A particle in a convex octagon

The vertices are A(0, 0), B(4, 0), C(8, 1), D(8, 2), E(7, 3), F(3, 4), G(1, 4) and H(0, 1). Bound the lowest eigenvalue λ of the continuum −∇² with hard walls.

Bounds are rounded outwards (lower ones down, upper ones up), and mean energies are rounded up. Gaps and errors come from the printed bounds.

Each side has a linear function d that vanishes on it, and a point's distance from it is d/|∇d|.

side | function | length | value at (3, 2) | length/distance
AB | d₁ = y | 4 | 2 | 2
BC | d₂ = 4y + 4 − x | √17 | 9 | 17/9
CD | d₃ = 8 − x | 1 | 5 | 1/5
DE | d₄ = 10 − x − y | √2 | 5 | 2/5
EF | d₅ = 19 − x − 4y | √17 | 8 | 17/8
FG | d₆ = 4 − y | 2 | 2 | 1
GH | d₇ = 3x + 1 − y | √10 | 8 | 5/4
HA | d₈ = x | 1 | 3 | 1/3

The area is S = 25, the perimeter P = 20.823, and the last column adds up to Q = 9.1972. As d₁ + d₆ = 4, the inradius is R ≤ 4/(1 + 1) ≤ 2.000. With j = 2.4048255… the first zero of J₀, the classical inequalities for convex regions give:

name | inequality | bound
Hersch | λ ≥ (π/2R)² | 0.6168
Makai | λ ≥ (πP/4S)² | 0.4279
Faber–Krahn | λ ≥ πj²/S | 0.7267
Pólya–Szegő | λ ≤ j²Q/2S | 1.064
Pólya | λ ≤ (πP/2S)² | 1.712

Next, |∇ψ|² = (∂yψ)² + (∂xψ)². The longest chords in these directions are 4×(0, 1) (between G and (1, 0)) and 8×(1, 0) (between H and C). On a chord t×v, the squared derivative along v costs at least π²/t², so λ ≥ π²(1/16 + 1/64) ≥ 0.7710.

Barta's bound is the infimum of −∇²φ/φ for a positive φ. With φ = d₁ d₃^0.9 d₄^0.1 d₅^0.9 d₆^0.1 d₇^0.6 d₈^0.4 that ratio is

0.09/d₃² + 0.18/d₄² + 1.53/d₅² + 0.09/d₆² + 2.4/d₇² + 0.24/d₈² + 0.2/(d₁d₄) + 7.2/(d₁d₅) + 0.2/(d₁d₆) + 1.2/(d₁d₇) − 0.18/(d₃d₄) − 1.62/(d₃d₅) + 3.24/(d₃d₇) + 0.72/(d₃d₈) − 0.9/(d₄d₅) − 0.02/(d₄d₆) + 0.24/(d₄d₇) + 0.08/(d₄d₈) − 0.72/(d₅d₆) − 1.08/(d₅d₇) + 0.72/(d₅d₈) − 0.12/(d₆d₇) − 1.44/(d₇d₈).

Exact Bernstein coefficients on 24 triangles show it to be at least 0.677. At (3.1, 2.2), where d = (2.2, 9.7, 4.9, 4.7, 7.1, 1.8, 8.1, 3.1), it is 0.6788. This bound is below Faber–Krahn's.

Crouzeix–Raviart elements prove λ₂ ≥ 1.67, so Temple's bound is mean − variance/(1.67 − mean). The trial states are d₁d₂d₃d₄d₅d₆d₇d₈ times a polynomial. The mean energy and variance below belong to the polynomial that is best for Temple, and Rayleigh's upper bound has its own.

degree | terms | mean | variance | Temple | Rayleigh | gap/Rayleigh | time
0 | 1 | 1.107 | 1.32 | no bound | 1.107 | – | 6 ms
1 | 3 | 1.080 | 1.14 | no bound | 1.073 | – | 7 ms
2 | 6 | 1.0205 | 1.01 | no bound | 0.9935 | – | 9 ms
4 | 15 | 1.0076 | 0.835 | no bound | 0.9648 | – | 10 ms
6 | 28 | 0.99682 | 0.6694 | 0.0024 | 0.9566 | 100% | 20 ms
8 | 45 | 0.9907 | 0.5468 | 0.1857 | 0.9535 | 81% | 40 ms

Lehmann–Goerisch with 1141 quintic finite-element functions gives 0.9503666 ≤ λ ≤ 0.9503670. Measured from the latter, Temple's error at degree 8 is about 240 times Rayleigh's. At F, with 166.0°, ψ grows as r^1.08, but these polynomials as r².